Finite-size gap criteria for a 6-state chain with a matrix-product ground state

On an infinite chain with the states |0⟩, |1⟩, |2⟩, |3⟩, |4⟩, |5⟩, Ω has amplitudes ⋯A(s₁)A(s₂)⋯, where
A(0) = [[0,0,0], [1,0,0], [0,2,0]]
A(1) = [[0,0,2], [0,0,0], [0,0,0]]
A(2) = [[1,0,0], [0,1,0], [0,0,−1]]
A(3) = [[0,1,0], [0,0,−2], [0,0,0]]
A(4) = [[2,0,0], [0,−2,0], [0,0,−2]]
A(5) = [[0,0,0], [0,0,0], [1,0,0]]
In H = Σhᵢ, each h projects 2 adjacent sites on the kernel of their density matrix in Ω. Bound the bulk gap Δ.

All bounds are rounded outwards (lower ones down, upper ones up). The percentage width comes from the printed bounds, as does the percentage after “at least”, which is rounded down.

The entries of A(s₁)A(s₂) give the 2-site states that occur in Ω:
(1,1): 2|15⟩ + |22⟩ + 2|24⟩ + |30⟩ + 2|42⟩ + 4|44⟩
(1,2): 4|10⟩ + |23⟩ + |32⟩ − 2|34⟩ + 2|43⟩
(1,3): −2|12⟩ − 4|14⟩ + 2|21⟩ − 2|33⟩ + 4|41⟩
(2,1): |02⟩ + 2|04⟩ + |20⟩ − 2|35⟩ − 2|40⟩
(2,2): |03⟩ + |22⟩ − 2|24⟩ − 4|30⟩ − 2|42⟩ + 4|44⟩
(2,3): 2|01⟩ − 2|23⟩ + 2|32⟩ + 4|34⟩ + 4|43⟩
(3,1): 2|00⟩ − |25⟩ − 2|45⟩ + |52⟩ + 2|54⟩
(3,2): 2|02⟩ − 4|04⟩ − 2|20⟩ − 4|40⟩ + |53⟩
(3,3): −4|03⟩ + |22⟩ + 2|24⟩ + 2|42⟩ + 4|44⟩ + 2|51⟩
They span 9 of 36 dimensions. Products of length 2 span all 3×3 matrices and 3 sites have exactly 9 zero-energy states. So on any longer stretch those differ only by their end indices, and Ω is the infinite chain's only one. The range of h is the orthogonal complement, spanned by these vectors:
|05⟩; |11⟩; |13⟩; |31⟩; |50⟩; |55⟩
|00⟩ + |45⟩; |00⟩ − |54⟩; |25⟩ + |52⟩; |00⟩ + |25⟩ − |52⟩
|10⟩ + |34⟩ − |43⟩; 2|23⟩ + |34⟩; 2|32⟩ − |43⟩; 2|01⟩ + |23⟩ − |32⟩
|02⟩ + |20⟩ + |35⟩; |02⟩ + |04⟩ − |20⟩ + |35⟩; |02⟩ − |20⟩ − |35⟩ + |40⟩; |04⟩ + |35⟩ + 4|53⟩
|24⟩ − |42⟩; |15⟩ + |24⟩ − 2|30⟩ + |42⟩ − |44⟩; 2|15⟩ − 2|22⟩ − |42⟩ + 2|51⟩; 2|15⟩ + 2|22⟩ − |42⟩ − |44⟩ + 2|51⟩; 2|03⟩ − |15⟩ + |24⟩ + 3|51⟩
|12⟩ + |21⟩; |12⟩ − |33⟩; |14⟩ + |41⟩; |14⟩ + |21⟩ − |33⟩

H² is H plus anticommutators, and only those of overlapping terms can be negative. Projectors obey {h₁,h₂} ≥ −c(h₁ + h₂), where c² is the largest eigenvalue x < 1 of h₁h₂. Its distinct blocks with such an x above 0:
On the 16 states connected to |000⟩ h₁ and h₂ have ranks 13 and 13; x = 0.393
On the 38 states connected to |001⟩ h₁ and h₂ have ranks 26 and 26; x = 0.589
On the 27 states connected to |002⟩ h₁ and h₂ have ranks 20 and 20; x = 0.587
On the 33 states connected to |003⟩ h₁ and h₂ have ranks 23 and 23; x = 0.675
On the 8 states connected to |005⟩ h₁ and h₂ have ranks 7 and 7; (196x − 25)(x − 1)⁶ = 0; x = 25/196
On the 16 states connected to |011⟩ h₁ and h₂ have ranks 13 and 13; (x − 1)¹⁰(9897316x³ − 4593160x² + 528025x − 10000) = 0; x = 0.295
On the 33 states connected to |012⟩ h₁ and h₂ have ranks 23 and 23; x = 0.632
On the 27 states connected to |013⟩ h₁ and h₂ have ranks 20 and 20; x = 0.518
On the 8 states connected to |112⟩ h₁ and h₂ have ranks 7 and 7; (121x − 25)(x − 1)⁶ = 0; x = 25/121
So c ≤ 0.822: H² ≥ (1 − 2c)H has coefficient −0.644 and fails.

Finite-size criteria. Let εₘ be the least nonzero level of m consecutive terms. Here ε₃ ≥ 0.1823, so for weights wⱼ the translates of (Σwⱼhⱼ)² sum to at least ε₃(Σwⱼ)²H/3, by Cauchy–Schwarz. That sum counts the products of terms n apart with weight qₙ = Σwⱼwⱼ₊ₙ. Compared with q₁H², it lacks only products of commuting terms, which are ≥ 0, and h² = h bounds its excess.
Knabe's flat weights: w = (1, 1, 1), q = (3, 2, 1), so 2H² + H ≥ (3²/3)·0.1823H, which is empty unless ε₃ > 1/3.
Gosset and Mozgunov's j(m + 1 − j): w = (3, 4, 3), q = (34, 24, 9), so 24H² + 10H ≥ (10²/3)·0.1823H, which is empty unless ε₃ > 3/10.

The transfer map E(X) = ΣA(s)XA(s)ᵀ is [[5,1,4], [1,5,4], [1,4,5]] on X₁₁,X₂₂,X₃₃, [[−3,−2], [2,3]] on X₁₂,X₂₃ (likewise transposed) and −5 on X₁₃ (likewise transposed). From (x + 5)²(x − 1)(x − 4)(x − 10)(x² − 5)² = 0 its top eigenvalue is λ = 10, with left eigenvector L = diag(3, 7, 8) and right R = diag(1, 1, 1). The next in modulus is −5, so the correlation length is 1.44.

One site has density matrix [[39,0,0,0,0,0], [0,12,0,0,0,0], [0,0,18,0,8,0], [0,0,0,31,0,0], [0,0,8,0,72,0], [0,0,0,0,0,8]]/180. A single mode Σₓe^(ikx)(Oₓ − ⟨O⟩)Ω is orthogonal to Ω, so Δ is at most its energy f/S, where f and S are the Fourier sums over all x of ⟨O₀†HOₓ⟩ and of the connected Cₓ = ⟨O₀†Oₓ⟩. The 9 best distinct bounds from the |s⟩⟨t|, with k the best multiple of π/2 or π/3 for each O:
O | ⟨O⟩ | C₀, C₁, C₂ | f | k | S | Δ ≤
|0⟩⟨2| | 0 | 1/10, −1/72, −59/6000 | 0.1053 − 0.02703 cos k | π/2 | 187/1575 | 0.887
|0⟩⟨3| | 0 | 31/180, −7/450, 7/900 | 0.2038 + 0.01169 cos k | π | 211/900 | 0.820
|0⟩⟨4| | 0 | 2/5, 1/18, 19/1500 | 0.4211 + 0.04540 cos k | 0 | 0.5436 | 0.859
|0⟩⟨5| | 0 | 2/45, 0, −2/1125 | 0.0471 + (1/287) cos k | 2π/3 | 0.0463 | 0.980
|4⟩⟨0| | 0 | 13/60, 1/18, 19/1500 | 0.1685 + 0.03056 cos k | 0 | 0.3603 | 0.553
|4⟩⟨1| | 0 | 1/15, −2/75, 1/75 | 0.0459 − 0.00143 cos k | π | 13/75 | 0.274
|4⟩⟨2| | 2/45 | 397/4050, 77/2025, 14/2025 | 0.0731 + 0.00891 cos k | 0 | 0.194 | 0.423
|4⟩⟨3| | 0 | 31/180, 1/18, 53/4500 | 0.1159 + 0.02821 cos k | 0 | 0.3140 | 0.459
|4⟩⟨5| | 0 | 2/45, −4/225, 2/225 | 0.0350 − 0.000954 cos k | π | 26/225 | 0.312
Optimizing a plane wave of one tensor B that replaces the A's on 1, 2 sites (45, 270 parameters, 0.1 s) gives Δ ≤ 0.158, 0.143 at k = π.

The lower bounds from each length follow, but no length makes a finite-size criterion positive. A semidefinite program also finds a γ for which H² − γH splits into positive m-term pieces and positive distant products, so Δ ≥ γ.
m | largest matrix | εₘ ≥ | unknowns in the program | γ | seconds
2 | 38 | 0.1785 | 61 | fails (≈ −0.26) | 0.07
3 | 196 | 0.1823 | 2678 | 0.109 | 9

So 0.109 ≤ Δ ≤ 0.143, a width of 24% of the upper bound. The level ε₃ exceeds Δ by at least 27%.